A lower bound worked in full for H₂GeBH, (4e, 4o)

The model geometry is Cs, with these bond lengths in Å: B–Ge 1.90; B–H1 1.19; Ge–H2, Ge–H3 1.53. Angles: H2–Ge–B 115°, H1–B–Ge 159°. Dihedral: H2–Ge–B–H1 114°. H is the Coulomb Hamiltonian of 4 electrons in the 4 natural orbitals of a ¹A′ CASSCF/cc-pVDZ solution, with 18 inner orbitals (14 a′, 4 a″) kept full.

Orbitals (Cs labels; main atomic weights):
1 (a′): σ(Ge–H); H2/H3 1s 48%, Ge 4p 29%
2 (a″): σ(Ge–H); H2/H3 1s 55%, Ge 4p 42%
3 (a′): σ*(Ge–H); H2/H3 1s 46%, Ge 4s 30%
4 (a″): σ*(Ge–H); Ge 4p 49%, H2/H3 1s 41%

With E_pq = Σ_σ a†_pσ a_qσ, and leaving out the constant energy of the nuclei and inner orbitals, H = Σ h_pq E_pq + ½ Σ (pq|rs)(E_pq E_rs − δ_qr E_ps). The integrals below, rounded to whole millihartrees (mEh), define this finite model, whose lower bounds say nothing about the continuum. Those not related to them by permutation symmetry are zero.
h₁₁ = −1612, h₂₂ = −1521, h₃₃ = −1037, h₄₄ = −882, h₁₃ = −12, h₂₄ = −80
(11|11) = 408, (22|22) = 401, (33|33) = 439, (44|44) = 389, (11|22) = 391, (11|33) = 410, (11|44) = 367, (22|33) = 402, (22|44) = 381, (33|44) = 392
(12|12) = 136, (13|13) = 76, (14|14) = 49, (23|23) = 85, (24|24) = 76, (34|34) = 128
(11|13) = 13, (11|24) = 45, (12|14) = 57, (12|23) = 87, (12|34) = 122, (13|22) = 43, (13|24) = 61, (13|33) = 38, (13|44) = 40, (14|23) = 62, (14|34) = 66, (22|24) = 50, (23|34) = 95, (24|33) = 69, (24|44) = 38

Enclose its lowest singlet energy E by a trial state and a certificate short enough to check.

Energy bounds are rounded outwards (lower ones down, upper ones up), and floors on eigenvalues and the certificate's constant are rounded down. Gaps come from the printed energies.

The determinant Φ with occupations |2200⟩ has E₀ = 2h₁₁ + 2h₂₂ + (11|11) + (22|22) + 4(11|22) − 2(12|12) = −4165. These orthogonal functions have its spin:
E₃₂²Φ/2, with coupling to Φ (23|23) = 85, lies −2h₂₂ + 2h₃₃ − (22|22) + (33|33) − 4(11|22) + 4(11|33) + 2(12|12) − 2(13|13) = 1202 above it
E₃₁E₄₂Φ, with squared norm 4 and coupling to Φ 4(13|24) − 2(14|23) = 120
E₄₂²Φ/2, with coupling to Φ (24|24) = 76
E₃₁²Φ/2, with coupling to Φ (13|13) = 76
E₄₁²Φ/2, with coupling to Φ (14|14) = 49
On Φ and these, H − E₀ has the lower triangle [0; 85, 1202; 120, −368, 5636; 76, 128, 0, 1344; 76, 136, 0, 0, 1327; 49, 0, −368, 136, 128, 1521]. The coefficients 1, −0.07, −0.03, −0.05, −0.05, −0.03 give E ≤ −4165 − 17.7994/1.0144 ≤ −4182.54. Full CI, which is numerically exact, gives E ≤ −4194.621, so the correlation energy E₀ − E is 29.621 mEh.

On 4 electrons, H is a sum over pairs of K = (h + h′)/3 + v, where h and h′ act on the pair's two electrons and v is their repulsion. A singlet has on average 3 singlet and 3 triplet pairs. Each costs at least K's lowest eigenvalue for its spin (the D condition). The normalized pair 11 has 2×(−1612)/3 + 408 = −666.7, and 12 has (−1612 − 1521)/3 + 391 ± 136. Here are K's blocks, as rounded lower triangles, each with a floor on its eigenvalues that was proved by exact elimination.
Singlet 11, 13, 22, 24, 33, 44: [−666.7; 12.7, −397.0; 136.0, 123.0, −613.0; 80.6, 184.0, 33.0, −344.0; 76.0, 48.1, 85.0, 134.4, −252.3; 49.0, 93.3, 76.0, 16.0, 128.0, −199.0] ≥ −804.7
Singlet 12, 14, 23, 34: [−517.3; 75.3, −415.3; 126.0, 183.0, −365.7; 123.0, 102.0, 137.3, −119.7] ≥ −601.6
Triplet 12, 14, 23, 34: [−789.3; −38.7, −513.3; 48.0, 61.0, −535.7; −1.0, −30.0, 52.7, −375.7] ≥ −807.3
Triplet 13, 24: [−549.0; 60.0, −496.0] ≥ −588.1
So E ≥ −3×804.7 − 3×807.3 = −4836.0, a gap of 2165% of the correlation energy.

Holes give the Q condition. The full shell has the Fock elements F₁₁ = −1612 + 408 + 2×391 − 136 + 2×410 − 76 + 2×367 − 49 = 871, F₂₂ = −1521 + 401 + 2×391 − 136 + 2×402 − 85 + 2×381 − 76 = 931, F₃₃ = −1037 + 439 + 2×410 − 76 + 2×402 − 85 + 2×392 − 128 = 1521, F₄₄ = −882 + 389 + 2×367 − 49 + 2×381 − 76 + 2×392 − 128 = 1534, F₁₃ = 52 and F₂₄ = 84, and the energy tr(h + F) = −195. Its 4 holes have −F for h and the same repulsion, and form 3 singlet and 3 triplet pairs.
Singlet 11, 13, 22, 24, 33, 44: [−172.7; −6.1, −311.3; 136.0, 123.0, −219.7; 80.6, 184.0, 31.1, −364.7; 76.0, 29.2, 85.0, 134.4, −575.0; 49.0, 93.3, 76.0, 14.1, 128.0, −633.7] ≥ −771.1
Singlet 12, 14, 23, 34: [−73.7; 74.0, −385.7; 112.7, 183.0, −330.3; 123.0, 88.7, 136.0, −498.3] ≥ −581.7
Triplet 12, 14, 23, 34: [−345.7; −40.0, −483.7; 61.3, 61.0, −500.3; −1.0, −43.3, 54.0, −754.3] ≥ −777.2
Triplet 13, 24: [−463.3; 60.0, −516.7] ≥ −555.7
So E ≥ −195 − 3×771.1 − 3×777.2 = −4839.9, a gap of 2178%.

Subtracting squares first does better. Let γ_pq = ⟨E_pq⟩ and Γ_pq,rs = Σ_στ ⟨a†_pσ a†_qτ a_sτ a_rσ⟩ = Γ_qp,sr = Γ_rs,pq in a real state, so that ⟨H⟩ = Σ h_pq γ_pq + ½ Σ (pr|qs) Γ_pq,rs. ‖B‖² is ⟨B†B⟩ summed over any spin components, P†_pq = a†_p↑a†_q↓ + a†_q↑a†_p↓ (one term if p = q), and σ_pq = a†_p σ a_q with Pauli's matrices.
s₁ = ‖P†₁₂ + 0.24P†₂₃ + 0.11P†₁₄ + 0.11P†₃₄‖² = 2.1636 − 1.0121γ₁₁ − 1.0576γ₂₂ − 0.0697γ₃₃ − 0.0242γ₄₄ − 0.5042γ₁₃ − 0.2728γ₂₄ + Γ₁₂,₁₂ + Γ₁₂,₂₁ + 0.0121Γ₁₄,₁₄ + 0.0121Γ₁₄,₄₁ + 0.0576Γ₂₃,₂₃ + 0.0576Γ₂₃,₃₂ + 0.0121Γ₃₄,₃₄ + 0.0121Γ₃₄,₄₃ + 0.22Γ₁₂,₁₄ + 0.48Γ₁₂,₂₃ + 0.48Γ₁₂,₃₂ + 0.22Γ₁₂,₃₄ + 0.22Γ₁₂,₄₁ + 0.22Γ₁₂,₄₃ + 0.0528Γ₁₄,₂₃ + 0.0528Γ₁₄,₃₂ + 0.0242Γ₁₄,₃₄ + 0.0242Γ₁₄,₄₃ + 0.0528Γ₂₃,₃₄ + 0.0528Γ₂₃,₄₃
s₂ = ‖P†₂₂ + 0.9P†₁₁ + 0.13P†₃₃ + 0.1P†₄₄‖² = 1.8369 − 0.81γ₁₁ − γ₂₂ − 0.0169γ₃₃ − 0.01γ₄₄ + 0.405Γ₁₁,₁₁ + 0.5Γ₂₂,₂₂ + 0.00845Γ₃₃,₃₃ + 0.005Γ₄₄,₄₄ + 0.9Γ₁₁,₂₂ + 0.117Γ₁₁,₃₃ + 0.09Γ₁₁,₄₄ + 0.13Γ₂₂,₃₃ + 0.1Γ₂₂,₄₄ + 0.013Γ₃₃,₄₄
s₃ = ‖P†₂₂ + 0.47P†₁₃ + 0.07P†₃₃ + 0.07P†₄₄‖² = 1.4516 − 0.2209γ₁₁ − γ₂₂ − 0.2258γ₃₃ − 0.0049γ₄₄ − 0.0658γ₁₃ + 0.2209Γ₁₃,₁₃ + 0.2209Γ₁₃,₃₁ + 0.5Γ₂₂,₂₂ + 0.00245Γ₃₃,₃₃ + 0.00245Γ₄₄,₄₄ + 0.94Γ₁₃,₂₂ + 0.0658Γ₁₃,₃₃ + 0.0658Γ₁₃,₄₄ + 0.07Γ₂₂,₃₃ + 0.07Γ₂₂,₄₄ + 0.0049Γ₃₃,₄₄
s₄ = ‖P†₁₁ + 0.81P†₁₃ + 0.81P†₂₄ + 0.09P†₃₃‖² = 3.6325 − 1.6561γ₁₁ − 0.6561γ₂₂ − 0.6642γ₃₃ − 0.6561γ₄₄ − 1.7658γ₁₃ + 0.5Γ₁₁,₁₁ + 0.6561Γ₁₃,₁₃ + 0.6561Γ₁₃,₃₁ + 0.6561Γ₂₄,₂₄ + 0.6561Γ₂₄,₄₂ + 0.00405Γ₃₃,₃₃ + 1.62Γ₁₁,₁₃ + 1.62Γ₁₁,₂₄ + 0.09Γ₁₁,₃₃ + 1.3122Γ₁₃,₂₄ + 0.1458Γ₁₃,₃₃ + 1.3122Γ₁₃,₄₂ + 0.1458Γ₂₄,₃₃
s₅ = ‖σ₂₂ + 0.88σ₁₁ − 0.26σ₂₄ + 0.02σ₄₂‖² = 2.3232γ₁₁ + 3.0012γ₂₂ + 0.2028γ₄₄ − 1.56γ₂₄ − 2.3232Γ₁₁,₁₁ − 1.76Γ₁₂,₁₂ − 3.52Γ₁₂,₂₁ − 3Γ₂₂,₂₂ − 0.136Γ₂₄,₂₄ − 0.068Γ₂₄,₄₂ + 0.4224Γ₁₂,₁₄ + 0.8448Γ₁₂,₄₁ + 1.44Γ₂₂,₂₄ + 0.0312Γ₂₂,₄₄
s₆ = ‖σ₁₂ + 0.73σ₂₁‖² = 1.5987γ₁₁ + 3γ₂₂ − 3.0658Γ₁₂,₁₂ − 1.5329Γ₁₂,₂₁ − 4.38Γ₁₁,₂₂
s₇ = ‖P†₂₃ + 0.71P†₁₄ − 0.32P†₁₂ − 0.02P†₃₄‖² = 3.2138 − 0.6065γ₁₁ − 1.1024γ₂₂ − 1.0004γ₃₃ − 0.5045γ₄₄ + 0.6684γ₁₃ + 0.4944γ₂₄ + 0.1024Γ₁₂,₁₂ + 0.1024Γ₁₂,₂₁ + 0.5041Γ₁₄,₁₄ + 0.5041Γ₁₄,₄₁ + Γ₂₃,₂₃ + Γ₂₃,₃₂ + 0.0004Γ₃₄,₃₄ + 0.0004Γ₃₄,₄₃ − 0.4544Γ₁₂,₁₄ − 0.64Γ₁₂,₂₃ − 0.64Γ₁₂,₃₂ + 0.0128Γ₁₂,₃₄ − 0.4544Γ₁₂,₄₁ + 0.0128Γ₁₂,₄₃ + 1.42Γ₁₄,₂₃ + 1.42Γ₁₄,₃₂ − 0.0284Γ₁₄,₃₄ − 0.0284Γ₁₄,₄₃ − 0.04Γ₂₃,₃₄ − 0.04Γ₂₃,₄₃
s₈ = ‖σ₁₁ + 0.87σ₂₄ − 0.65σ₂₂ − 0.06σ₄₂‖² = 3γ₁₁ + 1.2783γ₂₂ + 2.2707γ₄₄ − 3.393γ₂₄ − 3Γ₁₁,₁₁ + 1.3Γ₁₂,₁₂ + 2.6Γ₁₂,₂₁ − 1.2675Γ₂₂,₂₂ − 1.521Γ₂₄,₂₄ − 0.7605Γ₂₄,₄₂ − 1.62Γ₁₂,₁₄ − 3.24Γ₁₂,₄₁ + 3.159Γ₂₂,₂₄ + 0.3132Γ₂₂,₄₄
s₉ = ‖σ₁₃ + 0.63σ₂₄ − 0.11σ₃₁ − 0.09σ₄₂‖² = 0.0363γ₁₁ + 0.0243γ₂₂ + 3γ₃₃ + 1.1907γ₄₄ − 2.0242Γ₁₃,₁₃ − 1.0121Γ₁₃,₃₁ − 0.81Γ₂₄,₂₄ − 0.405Γ₂₄,₄₂ + 0.66Γ₁₁,₃₃ + 0.3186Γ₁₂,₃₄ + 0.6372Γ₁₂,₄₃ − 2.5596Γ₁₄,₂₃ − 1.2798Γ₁₄,₃₂ + 0.3402Γ₂₂,₄₄

In ⟨H⟩ − 407s₁ − 404.2s₂ − 164s₃ − 63s₄ − 55s₅ − 52.5s₆ − 62s₇ − 1.5s₈ − 6s₉, these coefficients change:
constant: −2.1636×407 − 1.8369×404.2 − 1.4516×164 − 3.6325×63 − 3.2138×62 ≥ −2289.23
γ₁₁: −1612 + 1.0121×407 + 0.81×404.2 + 0.2209×164 + 1.6561×63 − 2.3232×55 − 1.5987×52.5 + 0.6065×62 − 3×1.5 − 0.0363×6 ≈ −910.93
γ₂₂: −1521 + 1.0576×407 + 404.2 + 164 + 0.6561×63 − 3.0012×55 − 3×52.5 + 1.1024×62 − 1.2783×1.5 − 0.0243×6 ≈ −737.3
γ₃₃: −1037 + 0.0697×407 + 0.0169×404.2 + 0.2258×164 + 0.6642×63 + 1.0004×62 − 3×6 ≈ −878.9
γ₄₄: −882 + 0.0242×407 + 0.01×404.2 + 0.0049×164 + 0.6561×63 − 0.2028×55 + 0.5045×62 − 2.2707×1.5 − 1.1907×6 ≈ −816.4
γ₁₃: −24 + 0.5042×407 + 0.0658×164 + 1.7658×63 − 0.6684×62 ≈ 261.81
γ₂₄: −160 + 0.2728×407 + 1.56×55 − 0.4944×62 + 3.393×1.5 ≈ 11.27
Γ₁₁,₁₁: 204 − 0.405×404.2 − 0.5×63 + 2.3232×55 + 3×1.5 ≈ 141.08
Γ₁₂,₁₂: 391 − 407 + 1.76×55 + 3.0658×52.5 − 0.1024×62 − 1.3×1.5 ≈ 233.46
Γ₁₂,₂₁: 136 − 407 + 3.52×55 + 1.5329×52.5 − 0.1024×62 − 2.6×1.5 ≈ −7.17
Γ₁₃,₁₃: 410 − 0.2209×164 − 0.6561×63 + 2.0242×6 ≈ 344.58
Γ₁₃,₃₁: 76 − 0.2209×164 − 0.6561×63 + 1.0121×6 ≈ 4.51
Γ₁₄,₁₄: 367 − 0.0121×407 − 0.5041×62 ≈ 330.82
Γ₁₄,₄₁: 49 − 0.0121×407 − 0.5041×62 ≈ 12.82
Γ₂₂,₂₂: 200.5 − 0.5×404.2 − 0.5×164 + 3×55 + 1.2675×1.5 ≈ 83.3
Γ₂₃,₂₃: 402 − 0.0576×407 − 62 ≈ 316.56
Γ₂₃,₃₂: 85 − 0.0576×407 − 62 ≈ −0.44
Γ₂₄,₂₄: 381 − 0.6561×63 + 0.136×55 + 1.521×1.5 + 0.81×6 ≈ 354.29
Γ₂₄,₄₂: 76 − 0.6561×63 + 0.068×55 + 0.7605×1.5 + 0.405×6 ≈ 41.98
Γ₃₃,₃₃: 219.5 − 0.00845×404.2 − 0.00245×164 − 0.00405×63 ≈ 215.43
Γ₃₄,₃₄: 392 − 0.0121×407 − 0.0004×62 ≈ 387.05
Γ₃₄,₄₃: 128 − 0.0121×407 − 0.0004×62 ≈ 123.05
Γ₄₄,₄₄: 194.5 − 0.005×404.2 − 0.00245×164 ≈ 192.08
Γ₁₁,₁₃: 26 − 1.62×63 = −76.06
Γ₁₁,₂₂: 136 − 0.9×404.2 + 4.38×52.5 = 2.17
Γ₁₁,₂₄: 114 − 1.62×63 = 11.94
Γ₁₁,₃₃: 76 − 0.117×404.2 − 0.09×63 − 0.66×6 ≈ 19.08
Γ₁₁,₄₄: 49 − 0.09×404.2 ≈ 12.62
Γ₁₂,₁₄: 90 − 0.22×407 − 0.4224×55 + 0.4544×62 + 1.62×1.5 ≈ 7.83
Γ₁₂,₂₃: 174 − 0.48×407 + 0.64×62 = 18.32
Γ₁₂,₃₂: 86 − 0.48×407 + 0.64×62 = −69.68
Γ₁₂,₃₄: 122 − 0.22×407 − 0.0128×62 − 0.3186×6 ≈ 29.75
Γ₁₂,₄₁: 114 − 0.22×407 − 0.8448×55 + 0.4544×62 + 3.24×1.5 ≈ 11.03
Γ₁₂,₄₃: 124 − 0.22×407 − 0.0128×62 − 0.6372×6 ≈ 29.84
Γ₁₃,₂₂: 174 − 0.94×164 = 19.84
Γ₁₃,₂₄: 244 − 1.3122×63 ≈ 161.33
Γ₁₃,₃₃: 76 − 0.0658×164 − 0.1458×63 ≈ 56.02
Γ₁₃,₄₂: 124 − 1.3122×63 ≈ 41.33
Γ₁₃,₄₄: 132 − 0.0658×164 ≈ 121.21
Γ₁₄,₂₃: 244 − 0.0528×407 − 1.42×62 + 2.5596×6 ≈ 149.83
Γ₁₄,₃₂: 122 − 0.0528×407 − 1.42×62 + 1.2798×6 ≈ 20.15
Γ₁₄,₃₄: 80 − 0.0242×407 + 0.0284×62 ≈ 71.91
Γ₁₄,₄₃: 132 − 0.0242×407 + 0.0284×62 ≈ 123.91
Γ₂₂,₂₄: 100 − 1.44×55 − 3.159×1.5 ≈ 16.06
Γ₂₂,₃₃: 85 − 0.13×404.2 − 0.07×164 ≈ 20.97
Γ₂₂,₄₄: 76 − 0.1×404.2 − 0.07×164 − 0.0312×55 − 0.3132×1.5 − 0.3402×6 ≈ 19.87
Γ₂₃,₃₄: 190 − 0.0528×407 + 0.04×62 ≈ 170.99
Γ₂₃,₄₃: 138 − 0.0528×407 + 0.04×62 ≈ 118.99
Γ₂₄,₃₃: 190 − 0.1458×63 ≈ 180.81
Γ₃₃,₄₄: 128 − 0.013×404.2 − 0.0049×164 ≈ 121.94
Sharing each, unrounded, among its equal moments gives new integrals, and a new K.
Singlet 11, 13, 22, 24, 33, 44: [−325.14; 7.93, −247.52; 2.17, 14.03, −324.93; 8.44, 101.33, 14.01, −121.64; 19.08, 101.32, 20.97, 127.86, −155.08; 12.62, 85.71, 19.87, 56.40, 121.94, −160.11] ≥ −327.87
Singlet 12, 14, 23, 34: [−323.13; 11.31, −232.13; 17.95, 84.99, −222.62; 29.80, 141.55, 146.87, −55.00] ≥ −327.73
Triplet 12, 14, 23, 34: [−308.79; 0.28, −257.78; 0.37, 64.84, −221.73; −0.04, 17.63, 24.12, −301.10] ≥ −308.82
Triplet 13, 24: [−256.54; 60.00, −205.59] ≥ −296.25
So E ≥ −2289.23 − 3×327.87 − 3×308.82 = −4199.30, a gap of 16%, and with the short trial state −4199.30 ≤ E ≤ −4182.54.

What each square buys, with the weights optimized afresh each time:
square | E ≥ with those up to it | E ≥ with all but it
s₁ | −4559 | −4471
s₂ | −4345.4 | −4479
s₃ | −4295.6 | −4263.8
s₄ | −4264.4 | −4237.3
s₅ | −4252.0 | −4263.0
s₆ | −4209.5 | −4251.7
s₇ | −4201.0 | −4208.7
s₈ | −4200.0 | −4200.0
s₉ | −4199.1 | −4200.0

A semidefinite program over all squares of aa, a†a† and a†a (DQG) certifies −4194.839 (a gap of 0.74%, in 0.05 s). Adding T1 and T2′, the sums of two squares of cubic operators whose three-electron terms cancel, gives −4194.622 (exact but for rounding).